Extinction rate of a population with double branching and triplet annihilation

Each site of an infinite chain is empty (0) or holds a particle (1). Strings of adjacent sites change as follows:
1 → 0 at rate 1
010 → 111 at rate 0.75
111 → 000 at rate 0.5
Bound the gap α above the empty state: the supremum of the rates at which the mean particle number decays exponentially from every finite start.

Bounds are rounded outwards (lower ones down, upper ones up). The percentage width comes from the printed bounds.

Let [w] count the occurrences of a pattern w, with * for any site, and let a prime denote the expected rate of change. Empty sites can be eliminated, as in [10] = [1] − [11]. Then
[1]′ = 0.5[1] − 3[11]
[11]′ = 1.5[1] − 5[11] + 1.5[1*1] − [111] − 0.75[1*11] − 0.75[11*1] + 0.5[1111]
[111]′ = 0.75[1] − 1.5[11] + 1.5[1*1] − 4.25[111] − [1111] − 1.5[11*11] + 0.5[11111]

Lower bounds. These equations need not close. It is enough to find a combination F, at least a multiple of the particle number, with F′ ≤ −γF in every finite configuration; then α ≥ γ.
- F = [1] has F′ = 0.5[1] − 3[11]. On the configurations 1, 11, 101, 111, 1001, 1011, 1101, 1111, −F′/F is −0.50, 1.00, −0.50, 1.50, −0.50, 0.50, 0.50, 1.75. In general −F′ + 0.5F = 3[11] ≥ 0, which does not show decay.
- F = 12[1] − 7[11] = 5[1] + 7[01] has F′ = −4.5[1] − [11] − 10.5[1*1] + 7[111] + 5.25[1*11] + 5.25[11*1] − 3.5[1111]. On the configurations 1, 11, 101, 111, 1001, 1011, 1101, 1111, −F′/F is 0.38, 0.59, 0.81, 0.86, 0.38, 0.68, 0.68, 0.78. In general −F′ − 0.37F = 0.06[1] + 0.09[11] + 3.5[101] + 3.5[0011] + 5.25[0101] + 7[0111] + 1.75[1010] ≥ 0, so α ≥ 0.37.
- F = 10[1] − 7[11] + [111] = 4[1] + 5[01] + [010] has F′ = −4.75[1] + 3.5[11] − 9[1*1] + 2.75[111] + 5.25[1*11] + 5.25[11*1] − 4.5[1111] − 1.5[11*11] + 0.5[11111]. On the configurations 1, 11, 101, 111, 1001, 1011, 1101, 1111, −F′/F is 0.48, 0.46, 0.93, 0.79, 0.48, 0.63, 0.63, 0.71. In general −F′ − 0.46F = 0.01[1] + 0.14[010] + 0.65[111] + 3.75[0101] + 4[0111] + 3.75[1010] + 1.5[01010] + [01110] ≥ 0, so α ≥ 0.46.

Upper bounds. Ending the process once its particles span more than 3 sites only speeds the decay. The shapes 1, 11, 101, 111 then have the generator G = [[−1.75,0,0,0.75], [2,−2,0,0], [2,0,−3.5,0], [0,2,1,−3.5]]. The vector f = (27, 42, 19, 37) has −Gf = (19.5, 30, 12.5, 26.5) ≤ 0.723f, so α ≤ 0.723. Widths 2, 4, 6, 9, 12 with f optimized give 1.75, 0.620, 0.5944, 0.59083, 0.590692 (the last in 4 s).

An F with F′ ≥ −γF likewise gives α ≤ γ. Linear programs over the patterns up to each length, verified in integers, give:
length | α ≥ | α ≤ | seconds
1 | fails (≈ −0.50) | 2.50 | 0.2
2 | 0.378 | 1.00 | 0.2
3 | 0.473 | 0.809 | 0.2
4 | 0.579 | 0.664 | 0.2
5 | 0.5886 | 0.616 | 0.3
6 | 0.59045 | 0.5984 | 0.7
8 | 0.590670 | 0.59150 | 17

So 0.590670 ≤ α ≤ 0.590692, a width of 0.0037% of the upper bound. Of the lengths tried, 2 is the first to prove exponential extinction.